Lower bounds from smaller clusters, for t π⁺ K⁻ π⁻

Four point charges move in continuous three-dimensional space, with H = Σ pᵢ²/2mᵢ + Σᵢ<ⱼ qᵢqⱼ/rᵢⱼ and ħ = 1. Particles 1 to 4 are t, K⁻, π⁺, π⁻, with charges +1, −1, +1, −1 and masses 26.58, 4.672, 1.321, 1.321 in muon masses, so that energies are in muonic hartree. Only Coulomb forces act, and nothing decays. E is the bottom of the spectrum, at zero total momentum. Labels such as 12 name groups of particles. Bound E by splitting H.

Bounds are rounded outwards (lower ones down, upper ones up), with each ν in the sums over pairs rounded down. Gaps, and percentages of them, come from the printed numbers.

If H is split into pieces, E is at least the sum of their ground energies. An attraction −g/r with kinetic energy νk²/2, where the momentum k is conjugate to the separation, has the ground energy −g²/(2ν). An isolated pair has ν = 1/mᵢ + 1/mⱼ:
attracting pairs | g | ν | energy alone
12 | 1 | 1/26.58 + 1/4.672 | −1.987
14 | 1 | 1/26.58 + 1/1.321 | −0.6292
23 | 1 | 1/4.672 + 1/1.321 | −0.5149
34 | 1 | 1/1.321 + 1/1.321 | −0.3303

Drop the repulsions (13, 24) and divide each particle's kinetic energy equally among its attractions. Rounded down, the pairs get ν₁₂ = 0.1258; ν₁₄ = 0.3973; ν₂₃ = 0.4855; ν₃₄ = 0.7570, so E ≥ −½[1/0.1258 + 1/0.3973 + 1/0.4855 + 1/0.7570] ≥ −6.9235. Better, particle 1 gives all to 12; 2 gives all to 12; 3 gives 0.67 to 23 and 0.33 to 34; 4 gives 0.67 to 14 and 0.33 to 34. Then ν₁₂ = 0.2516; ν₁₄ = ν₂₃ = 0.5071; ν₃₄ = 0.4996, and E ≥ −½[1/0.2516 + 2 × 1/0.5071 + 1/0.4996] ≥ −4.9601.

At zero total momentum p₁ can be eliminated, and any combination Σcₙpₙ with cⱼ − cᵢ = 1 (and c₁ = 0) is conjugate to the separation of i and j. A semidefinite program picks
k₁₂ = p₂ + 0.34p₃ + 0.16p₄, ν₁₂ = 0.243
k₁₄ = 0.03p₂ + 0.21p₃ + p₄, ν₁₄ = 0.596
k₂₃ = −0.1p₂ + 0.9p₃ + 0.16p₄, ν₂₃ = 0.638
k₃₄ = −0.02p₂ − 0.53p₃ + 0.47p₄, ν₃₄ = 0.771
To three decimals, Σνk² is 0.25p₂² + 0.788p₃² + 0.789p₄² + 0.074p₂·p₃ + 0.079p₂·p₄ + 0.076p₃·p₄, and twice the kinetic energy is 0.252p₂² + 0.795p₃² + 0.795p₄² + 0.075p₂·p₃ + 0.075p₂·p₄ + 0.075p₃·p₄. Unrounded, the latter minus the former is positive semidefinite. So E ≥ −½[1/0.243 + 1/0.596 + 1/0.638 + 1/0.771] ≥ −4.3288.

A triple can also keep part of a repulsion. Each takes a positive part of the kinetic form, which fixes its three ν (rounded here, with their shares of the isolated values; the rest of each is spent in triples that lack that pair). Its energy is at least inf (hφ)/φ for its Hamiltonian h and any φ > 0 (Barta). Here log φ is a polynomial of 255 terms in compactified distances, and Bernstein expansions verify the infimum. With optimized shares:
124: potential −0.52/r₁₂ − 0.86/r₁₄ + 0.83/r₂₄, with ν₁₂ = 0.1304 (52%), ν₁₄ = 0.3562 (45%), ν₂₄ = 0.2903 (30%). Its pair 14 alone would have −1.038, and the triple is above −1.04651.
123: potential −0.48/r₁₂ − 0.85/r₂₃ + 0.84/r₁₃, with ν₁₂ = 0.1213 (48%), ν₂₃ = 0.3798 (39%), ν₁₃ = 0.1254 (16%). Its pair 23 alone would have −0.9512, and the triple is above −0.95694.
234: potential −0.15/r₂₃ − 0.52/r₃₄ + 0.17/r₂₄, with ν₂₃ = 0.2951 (30%), ν₃₄ = 0.7770 (51%), ν₂₄ = 0.1159 (12%). Its pair 34 alone would have −0.1740, and the triple is above −0.17599.
134: potential −0.14/r₁₄ − 0.48/r₃₄ + 0.16/r₁₃, with ν₁₄ = 0.2489 (31%), ν₃₄ = 0.7145 (47%), ν₁₃ = 0.1272 (16%). Its pair 34 alone would have −0.1612, and the triple is above −0.16272.
So E ≥ −1.04651 − 0.95694 − 0.17599 − 0.16272 ≥ −2.3422.

Alternatively, keep all six forces. At each distance R of its nuclei, a hydrogen molecule's electrons lie above the clamped curve W(R), which includes 1/R and is bounded below separately. Let −ε(s) be the resulting lower bound on the nuclear motion sk²/2 + W, so that ε(0) = 1.1746. Let 2 and 4 play the molecule's electrons, with an inverse mass of at least a = 0.214, and keep only the relative motion of 1 and 3, whose inverse masses, rounded down, add up to ν = 0.79462. Scaling gives s = ν/a ≥ 3.7, and E ≥ −ε/a = −1.0118/0.214 ≥ −4.7281. Better, give a share θ of the whole potential to this molecule, with a = 0.214, and the rest to a second, of opposite charges, in which 1 and 3 play the electrons, with inverse mass b = 0.03762. What is left lets the nuclei vibrate with s = (0.79462 − 2b)/a ≥ 3.3 and (0.971 − 2a)/b ≥ 14. So E ≥ −1.0118θ²/a − 1.0118(1 − θ)²/b, whose maximum, near θ = 0.850, is at least −4.0212. The value ε = 1.0118 isn't set by the well, but is all that is proved about W beyond R = 170.

From above, the separately calculated fragments 12 + 34 give E ≤ −2.3170, which 200 correlated Gaussians don't improve. Relative to that energy:
pieces | E ≥ | gap | seconds
pairs, equal shares | −6.9235 | 199% | –
pairs, tuned shares | −4.9601 | 114% | –
pairs, mixed momenta | −4.3288 | 87% | 0.06
triples | −2.3422 | 1.1% | 110
one hydrogen molecule | −4.7281 | 104% | –
two hydrogen molecules | −4.0212 | 74% | –
Thus −2.3422 ≤ E ≤ −2.3170, from the row for triples. Triples close 99% of the gap that pairs leave.

The rest is uncertified. The triples' own trial energies add up to −2.3247, so up to about 69% of their gap comes from bounding them, and the rest from the splitting. With the repulsions dropped, the best triples would give about −4.21. The last column is the loss, relative to |E|, of the best splitting without that triple and its copies.
triple | loss without it
124 | 20%
123 | 20%
234 | 1.7%
134 | 1.3%